An electron around a charged core in a spherical shell: local-energy bounds

In effective atomic units, H = −½∇² − 2/r acts in the 3D continuum region 2 < r < 4, with ψ = 0 on both walls. Bound E, the lowest level with ℓ = 0, from both sides. Levels are counted within that sector.

Bounds, including intermediate ones, are rounded outwards (lower ones down, upper ones up). Gaps and shortfalls come from the printed numbers.

Since −2/r ≥ −1, and the lowest level without it is at least 1.233, E ≥ 0.2330. Removing the walls at r = 2 and 4 lowers every level, to the Coulomb level n = 1, so E ≥ −2²/(2·1²) = −2.000.

Put r = 2 + 2x and write the radial function as f(x)/r. On 0 < x < 1,
  Hf = [−(1 + x)f″ − 8f]/(8 + 8x).
The boundary conditions are f(0) = 0 and f(1) = 0. If f > 0 inside, E lies between the extremes of the local energy e = Hf/f (Barta). For e to stay finite, f needs f″(0) = 0 and f″(1) = 0.

Degree 4 allows:
  f = x(1 − x)(1 + x − x²) = x − 2x³ + x⁴,
  f′ = 1 − 6x² + 4x³,
  f″ = −12x + 12x²,
  (8 + 8x)·Hf = 4x + 4x³ − 8x⁴,
  e = (1 + x + 2x²)/(2 + 4x − 2x³).
Expand both polynomials in x^j(1 − x)^(3 − j):
j | numerator | denominator | ratio
0 | 1 | 2 | 0.500
1 | 4 | 10 | 0.400
2 | 7 | 14 | 0.500
3 | 4 | 4 | 1.000
The denominators are positive, so f has no other zero and e is a weighted mean of the ratios. Rows 1 and 3 prove 0.400 ≤ E ≤ 1.000.

Degree 9 does better:
  f = x(1 − x)(1686 + 1686x − 1810x² − 685x³ + 810x⁴ − 122x⁵ − 42x⁶ + 11x⁷) = 1686x − 3496x³ + 1125x⁴ + 1495x⁵ − 932x⁶ + 80x⁷ + 53x⁸ − 11x⁹,
  f′ = 1686 − 10488x² + 4500x³ + 7475x⁴ − 5592x⁵ + 560x⁶ + 424x⁷ − 99x⁸,
  f″ = −20976x + 13500x² + 29900x³ − 27960x⁴ + 3360x⁵ + 2968x⁶ − 792x⁷,
  (8 + 8x)·Hf = 7488x + 7476x² − 15432x³ − 10940x⁴ + 12640x⁵ + 1128x⁶ − 2816x⁷ + 368x⁸ + 88x⁹,
  e = (1872 + 3741x − 117x² − 2852x³ + 308x⁴ + 590x⁵ − 114x⁶ − 22x⁷)/(3372 + 6744x − 248x² − 4990x³ + 250x⁴ + 1376x⁵ − 328x⁶ − 62x⁷ + 22x⁸).
Expand both polynomials in x^j(1 − x)^(8 − j):
j | numerator | denominator | ratio
0 | 1872 | 3372 | 0.5551601
1 | 18717 | 33720 | 0.5550712
2 | 78486 | 141376 | 0.5551579
3 | 179839 | 323978 | 0.5550963
4 | 246268 | 443660 | 0.5550827
5 | 206729 | 372388 | 0.5551441
6 | 104206 | 187720 | 0.5551140
7 | 28953 | 52156 | 0.5551231
8 | 3406 | 6136 | 0.5550847
Rows 1 and 0, rounded outwards, prove 0.5550711 ≤ E ≤ 0.5551602.

The next level in the sector is Δ ≈ 3.69 higher. Polynomials fitted to flatten e about a numerical solution's energy, checked exactly, give:
degree | lower | upper | gap/Δ | seconds
6 | 0.540 | 0.572 | 0.0087 | 0.008
8 | 0.55501 | 0.55522 | 5.7e-5 | 0.01
10 | 0.5551124 | 0.5551152 | 7.6e-7 | 0.02

At E ≈ 0.5551 the eigenfunction's series begins x − 2.07x³ + 0.667x⁴ + 0.890x⁵, and f/1686 begins x − 2.07x³ + 0.667x⁴ + 0.887x⁵. The printed f of degree 9 has ⟨r⟩ ≈ 2.984, against 2.984 for the eigenfunction (both uncertified). Its bounds are 2.4e-5 Δ apart, while its mean energy agrees with E to 1e-8 Δ. The comparison bounds fall short of the best upper bound by 0.087 Δ (potential's minimum) and 0.69 Δ (free atom).

Local-energy bounds on the same level as the outer wall moves:
outer wall's r | lower | upper
3.4 | 1.7697 | 1.7698
3.8 | 0.8230 | 0.8231
4 | 0.5551 | 0.5552
4.6 | 0.1071 | 0.1072